Local energies of the spin-(3/2, 1) Ising chain with single-ion anisotropy and a field along x

Each cell n ∈ ℤ has spins aₙ and bₙ of lengths 3/2 and 1 (ħ = 1), and

H = Σₙ [−aᶻₙbᶻₙ − bᶻₙaᶻₙ₊₁ + 2 [(aᶻₙ)² + (bᶻₙ)²] − 1.5 (aˣₙ + bˣₙ)].

Bound the ground-state energy per cell, e, by Barta's inequality with Jastrow functions.

Bounds are rounded outwards (lower ones down, upper ones and ⟨H⟩ up), but values after ≈ are rounded to the nearest. Gaps come from the printed bounds.

No off-diagonal element in the z basis is positive. The ground state is then nonnegative, so for any ψ > 0, e is an average of the local energy Hψ/ψ per cell over configurations, and at least its minimum. For spins of length s and z component m, put ψ = φ Π √binomial(2s, s + m). A step from m to m ± 1 then contributes s ∓ m in place of a square root. A pattern lists the sites in the order a₁, b₁, a₂, … and repeats. In patterns, +, 0 and − are m = 1, 0 and −1. Single and double arrows are m = ±½ and ±3/2.

For φ = 1 the local energy is −0.25 on ⇑+, 0.75 on ⇑0, 5.75 on ⇑−, −2.25 on ↑+ and −3.25 on ↑0, and a search of all patterns finds nothing lower than −3.25.

For φ = Πₙ u^((aᶻₙ)²) v^((bᶻₙ)²), lowering aᶻₙ multiplies φ by u^(−2aᶻₙ + 1); lowering bᶻₙ, by v^(−2bᶻₙ + 1) (with the values before the move).

pattern | local energy | at u = 3/4, v = 3/4
⇑+ | 3.5 − 2.25u⁻² − 1.5v⁻¹ | −2.5000
⇑0 | 4.5 − 2.25u⁻² − 1.5v | −0.6250
⇑− | 9.5 − 2.25u⁻² − 1.5v⁻¹ | 3.5000
↑+ | −1.5v⁻¹ − 0.75u² | −2.4219
↑0 | −1 − 1.5v − 0.75u² | −2.5469

Each piece of the local energy depends on at most two consecutive spins, so a configuration is a path through overlapping words, and the lowest is a cycle. The table shows a few, including the lowest from a search of them all, the pattern ↑0, so e ≥ −163/64 ≈ −2.5469.

For φ = Πₙ u^((aᶻₙ)²) v^(2 (aᶻₙbᶻₙ + bᶻₙaᶻₙ₊₁)) w^((bᶻₙ)²), lowering aᶻₙ multiplies φ by u^(−2aᶻₙ + 1) v^(−2bᶻₙ₋₁ − 2bᶻₙ); lowering bᶻₙ, by v^(−2aᶻₙ − 2aᶻₙ₊₁) w^(−2bᶻₙ + 1).

pattern | local energy | at u = 9/14, v = 13/12, w = 7/12
⇑+ | 3.5 − 2.25u⁻²v⁻⁴ − 1.5v⁻⁶w⁻¹ | −2.0436
⇑0 | 4.5 − 2.25u⁻² − 0.75(v⁻⁶w + v⁶w) | −1.9223
⇑− | 9.5 − 2.25u⁻²v⁴ − 1.5v⁶w⁻¹ | −2.1557
↑+ | 1.5 − 1.5(v⁻⁴ + v⁻²w⁻¹) − 0.75u²v⁴ | −2.2070
↑0 | −1 − 0.75(v⁻²w + v²w + u²) | −2.1962

With words of three spins, the search finds no cycle below the pattern ↑+, so e ≥ −2.2070.

A matrix-product state of bond dimension 8 gives e ≤ −2.12312. Each row below optimizes one factor for every product of z components of its type and of even degree. Distances count places in the order above. The factors printed above were simplified, so a row of the same type can do better. A gap is the distance to −2.12312 as a fraction of that bound's depth below the infinite-temperature energy of 23/6.

products | factors | e ≥ | gap | some lowest patterns | ⟨H⟩ in ψ | time
one site | 2 | −2.511 | 6.5% | ⇑+, ↑+, ↑0 | −1.971 | 0.01 s
pairs, distance ≤ 1 | 4 | −2.195 | 1.2% | ⇑+, ↑+, ↑0 | −2.1190 | 0.01 s
pairs, distance ≤ 2 | 6 | −2.171 | 0.80% | ⇓+, ↑+↑0, ↑0↓0 | −2.1213 | 0.04 s
pairs, distance ≤ 3 | 8 | −2.170 | 0.79% | ⇓+, ↑+↑0, ↑0↓0 | not computed | 0.2 s
degree ≤ 4, distance ≤ 1 | 8 | −2.154 | 0.52% | ⇑0, ↑+, ↑0 | −2.12257 | 0.05 s
degree ≤ 4, distance ≤ 2 | 20 | −2.1254 | 0.038% | ↑+, ↑0, ↓0 | −2.12311 | 1 s

So local energies and that state give −2.1254 ≤ e ≤ −2.12312. The lower bound comes from the optimized factors of the row “degree ≤ 4, distance ≤ 2”, by a separate certificate that is not printed. For comparison, locally translation-invariant density matrices on four spins give e ≥ −2.12354 (0.3 s), a gap of 0.00042, which is 5.4 times narrower than the 0.00228 of local energies. Altogether, with those density matrices, −2.12354 ≤ e ≤ −2.12312.